Sturmian bounds for LiH₄⁶⁺ as a piece of the face-centred cubic lattice

Nuclei 1–5, of charges 3, 1, 1, 1, 1, are fixed at (0,0,1), (0,1,0), (1,0,0), (2,0,1) and (3,1,1), in units of 0.5/√2. An electron in ℝ³, at distances r₁, …, r₅ from them, has H = −½Δ − 3/r₁ − 1/r₂ − 1/r₃ − 1/r₄ − 1/r₅ in atomic units. We enclose its ground energy E.

Bounds are rounded outwards (lower ones down, upper ones up), and the ratios Mv/v up for E's lower bound and down for its upper one. Gaps and percentages of −E come from the printed bounds.

The point group is C₁, and no two sites are equivalent. The table gives the distances Rᵢⱼ, the potential of the other charges Zⱼ, and ⟨H⟩ (rounded up) in each nucleus's own 1s orbital. Distances, overlaps and matrices are shown rounded, but used unrounded.
site | to 1 | to 2 | to 3 | to 4 | to 5 | Σ Zⱼ/Rᵢⱼ | 1s energy
1 | 0 | 0.5 | 0.5 | 0.707 | 1.12 | 6.31 | −10.2
2 | 0.5 | 0 | 0.5 | 0.866 | 1.12 | 10.0 | −5.55
3 | 0.5 | 0.5 | 0 | 0.5 | 0.866 | 11.2 | −5.75
4 | 0.707 | 0.866 | 0.5 | 0 | 0.5 | 9.40 | −5.54
5 | 1.12 | 1.12 | 0.866 | 0.5 | 0 | 6.73 | −4.93
Site 1 gives E ≤ −10.2, and merging all 7 units of charge gives E ≥ −24.5.

In the inner product of −½Δ + k²/2, k/rᵢ = Σₙ Pᵢₙ/n, where Pᵢₙ projects on the n² Sturmians of shell n about site i (hydrogen orbitals, all with exponent k). So H ≥ −k²/2 exactly when K = Σ ZᵢPᵢₙ/n is at most k (Birman–Schwinger). Past shell N, replacing 1/n by 1/(N+1) raises K and gives a lower bound on E, while replacing it by 0 gives an upper bound. As Σₙ Pᵢₙ = 1, either leaves a finite matrix.

For N = 1, K ≤ 3.5 + ½Σ ZᵢPᵢ₁, and that sum's nonzero eigenvalues are those of Mᵢⱼ = S(Rᵢⱼ)Zⱼ, with the overlap S(R) = (1+kR)e^(−kR). For a positive v, the top one lies between the least and greatest (Mv)ᵢ/vᵢ (Collatz–Wielandt). At k = 5.2, S(0.5) = 0.267, S(0.707) = 0.118, S(0.866) = 0.061 and S(1.12) = 0.020. Here are M and a v:
M | 1 | 2 | 3 | 4 | 5 | v | Mv/v
1 | 3 | 0.267 | 0.267 | 0.118 | 0.020 | 2 | 3.337
2 | 0.802 | 1 | 0.267 | 0.061 | 0.020 | 1 | 2.953
3 | 0.802 | 0.267 | 1 | 0.267 | 0.061 | 1 | 3.201
4 | 0.355 | 0.061 | 0.267 | 1 | 0.267 | 1 | 2.306
5 | 0.061 | 0.020 | 0.061 | 0.267 | 1 | 1 | 1.471
So K ≤ 3.5 + 3.337/2 ≤ 5.2, and E ≥ −13.52.
For the upper bound, K ≥ Σ ZᵢPᵢ₁. At k = 3.7, S(0.5) = 0.448, S(0.707) = 0.264, S(0.866) = 0.171 and S(1.12) = 0.082. Here are M and a v:
M | 1 | 2 | 3 | 4 | 5 | v | Mv/v
1 | 3 | 0.448 | 0.448 | 0.264 | 0.082 | 11 | 3.705
2 | 1.344 | 1 | 0.448 | 0.171 | 0.082 | 7 | 3.706
3 | 1.344 | 0.448 | 1 | 0.448 | 0.171 | 7 | 3.929
4 | 0.793 | 0.171 | 0.448 | 1 | 0.448 | 5 | 3.789
5 | 0.246 | 0.082 | 0.171 | 0.448 | 1 | 2 | 4.358
So K reaches 3.705 ≥ 3.7, and E ≤ −6.845.

More shells, with k tuned, give these bounds in interval arithmetic.
N | functions | tail 7/(N+1) | lower | upper | gap/(−E) | time
1 | 5 | 7/2 | −13.2 | −6.9 | 58% | 60 ms
2 | 25 | 7/3 | −11.5 | −9.4 | 19% | 50 ms
3 | 70 | 7/4 | −11.07 | −10.34 | 6.7% | 60 ms
4 | 150 | 7/5 | −10.97 | −10.64 | 3.0% | 0.1 s
6 | 455 | 1 | −10.90 | −10.79 | 1.0% | 0.6 s
8 | 1020 | 7/9 | −10.880 | −10.831 | 0.45% | 2.3 s
10 | 1925 | 7/11 | −10.873 | −10.844 | 0.27% | 11 s
From N = 6 to 10 the gap falls like N^−2.6. The upper bound passes site 1's −10.2 by N = 3. An uncertified Ritz calculation in 260 Gaussians gives −10.862.

A cut only misprices the weight beyond it. Here, uncertified, are the N = 10 trial state's weights ⟨Pᵢₙ⟩ in percent, the Gaussians' ⟨1/rᵢ⟩ = −∂E/∂Zᵢ, and the same derivative of the N = 2 lower bound.
site | n=1 | 2 | 3 | 4 | 5 | n>5 | ⟨1/rᵢ⟩ | at N=2
1 | 78.6 | 18.9 | 1.9 | 0.3 | 0.1 | 0.2 | 3.12 | 3.61
2 | 27.7 | 48.7 | 16.2 | 3.0 | 1.3 | 3.1 | 2.05 | 2.18
3 | 36.4 | 46.1 | 9.9 | 3.3 | 1.2 | 3.1 | 2.24 | 2.30
4 | 14.8 | 37.8 | 30.3 | 7.5 | 3.8 | 5.8 | 1.64 | 1.75
5 | 2.0 | 12.5 | 30.5 | 27.8 | 10.3 | 16.9 | 1.03 | 1.37
So ⟨−½Δ⟩ ≈ −10.86 + 3×3.12 + 2.05 + 2.24 + 1.64 + 1.03 ≈ 5.5. Cutting only some sites from 6 shells to 2 drops the lower bound from −10.90 to −11.17 for {5} (2.5% of −E), −11.00 for {4} (0.92%), −10.95 for {2} (0.46%), −10.95 for {3} (0.46%) and −10.91 for {1} (0.092%).

Taking one nucleus away, with the others fixed, releases its repulsion less the rise in E:
removed | N | new E | repulsion lost | net energy released
1 | 11 | [−4.4304, −4.4283] | [18.925, 18.926] | [12.480, 12.513]
2 | 8 | [−8.951, −8.904] | [10.049, 10.050] | [8.080, 8.157]
3 | 8 | [−8.782, −8.730] | [11.154, 11.155] | [9.011, 9.093]
4 | 8 | [−9.322, −9.276] | [9.397, 9.398] | [7.800, 7.876]
5 | 8 | [−9.869, −9.840] | [6.732, 6.733] | [5.699, 5.758]
Losing nucleus 1 provably releases most among these.